Moment bounds for a square of two-orbital ions with nine electrons

The cluster has eight orbitals and nine electrons, with model parameters in eV:
- ions A, C and D: orbitals a and b at ε = 0, with b raised by 0.5; U = 4, J = 0.8
- ion B: orbitals a and b at ε = 0, with b raised by 0.5; U = 4, J = 0.8
Each atom has Σ εᵢnᵢ + U Σ nᵢ↑nᵢ↓, plus Kanamori's (U − 5J/2)nᵢnⱼ − 2J Sᵢ·Sⱼ + J(c†ᵢ↑c†ᵢ↓cⱼ↓cⱼ↑ + h.c.) for each pair of its orbitals. The hopping −t Σσ (c†ᵢσ cⱼσ + h.c.) has t = 1 for A(a)–B(a), B(a)–C(a), C(a)–D(a) and A(a)–D(a); t = 0.25 for A(b)–B(b), B(b)–C(b), C(b)–D(b) and A(b)–D(b).

E(S) is this finite model's lowest energy with total spin S, measured from 14.8 eV, the rounded minimum without hopping. Do high-degree operators on single atoms or bilinears between atoms give the better lower bound?

Bounds are rounded outwards (lower ones down, upper ones up, after a tiny safety margin that can shift even round values). Gaps and percentages come from the printed numbers.

Writing n(s) for n electrons with spin s, the interacting atoms have these lowest energies at and near their fillings:
- A, B, C and D: 1(1/2) at 0; 2(0) at 3.557; 2(1) at 2.1; 3(1/2) at 8.5; 4(0) at 17

Without hopping, a lowest state has 2(1) on A, 2(1) on B, 2(1) on C and 3(1/2) on D, at 2.1 + 2.1 + 2.1 + 8.5. With it, numerical eigenvectors give E(1/2) ≤ −2.5088, E(3/2) ≤ −2.4720, E(5/2) ≤ −2.3431 and E(7/2) ≤ −1.9999. For certified lower bounds we minimize ⟨H⟩ over symmetric moments that make ⟨X†Y⟩ positive semidefinite for X and Y in one list for the whole cluster, in a state annihilated by Σnᵢ − 9, by the total Sᶻ − S and S⁺, and by operators that lead to an impossible sector. The list always has 1, c, c† and the bilinears within each atom.

One route adds the bilinears between atoms, which gives the D, Q and G conditions. The other makes each interacting atom's density matrix positive, and adds the spin-½ parts of its cubic operators c†cc and quintic ones c†c†ccc, with adjoints, in which just one orbital, a hopping one, appears an odd number of times. For example, with A's orbitals numbered in order, the commutator of c₁↑ with that atom's energy is 4n₁↓c₁↑ + 1.6n₂↑c₁↑ + 2.4n₂↓c₁↑ − 0.8S⁻₂c₁↓ + 0.8c†₁↓c₂↓c₂↑. Spin dressing adds Sᶻc↑ + S⁻c↓, with an ion's spin and another atom's hopping electron.

constraints | moments for each S | seconds | E(1/2) ≥ | E(3/2) ≥ | E(5/2) ≥ | gap/|E(1/2)|
atomic density matrices | 85, 85, 85 | 0.5 | −5.001 | −5.001 | −4.001 | 99%
those + cubic | 197, 197, 197 | 0.9 | −3.351 | −3.226 | −2.873 | 34%
those + cubic + quintic | 437, 437, 437 | 1.9 | −3.300 | −3.163 | −2.841 | 32%
DQG | 260, 260, 260 | 1.4 | −3.140 | −2.928 | −2.4148 | 25%
DQG + atomic density matrices | 265, 265, 265 | 2.4 | −3.128 | −2.918 | −2.4084 | 25%
both routes | 585, 585, 585 | 3.4 | −2.945 | −2.795 | −2.3565 | 17%
both + spin dressing | 773, 773, 773 | 8.7 | −2.715 | −2.634 | −2.3554 | 8.2%

For the doublet, which hopping takes down to −2.51 eV, the atomic route leaves 1.3 times the gap that DQG does. The trial states put the quartet 36.8 meV above the doublet, but the best bracket on E(3/2) is 162 meV wide, so the table doesn't prove that order. These are some uncertified optimal moments for S = 1/2, each rounded on its own, where a hop is Σσ (c†c + h.c.).

mean of | first row | with cubic | DQG | last row | trial state, symmetrized
electrons in A(a) | 1.250 | 1.193 | 1.217 | 1.238 | 1.250
electrons in A(b) | 1.000 | 1.057 | 1.033 | 1.012 | 1.000
spin squared on A | 1.688 | 1.554 | 1.581 | 1.540 | 1.524
hop A(a)–B(a) | 1.000 | 0.900 | 0.784 | 0.801 | 0.798
hop A(b)–B(b) | 1.000 | 0.592 | 0.382 | 0.359 | 0.319
spin product of A and B | −0.403 | −0.472 | −0.799 | −0.663 | −0.859

Scaling every hopping changes the comparison as follows.

S | factor | E(S) ≤ | with cubic | gap | DQG | gap
1/2 | 0.25 | −0.4127 | −0.649 | 57% | −0.849 | 106%
1/2 | 0.5 | −0.9582 | −1.441 | 50% | −1.524 | 59%
1/2 | 2 | −6.4754 | −7.804 | 21% | −7.056 | 9.0%
1/2 | 4 | −15.5785 | −17.341 | 11% | −16.049 | 3.0%
3/2 | 0.25 | −0.4567 | −0.642 | 41% | −0.794 | 74%
3/2 | 0.5 | −1.0296 | −1.409 | 37% | −1.416 | 38%
3/2 | 2 | −6.2607 | −7.378 | 18% | −6.667 | 6.5%
3/2 | 4 | −15.2629 | −16.508 | 8.2% | −15.523 | 1.7%
5/2 | 0.25 | −0.4822 | −0.620 | 29% | −0.647 | 34%
5/2 | 0.5 | −1.0279 | −1.323 | 29% | −1.132 | 10%
5/2 | 2 | −5.7559 | −6.384 | 11% | −5.7882 | 0.56%
5/2 | 4 | −14.2070 | −14.488 | 2.0% | −14.2111 | 0.029%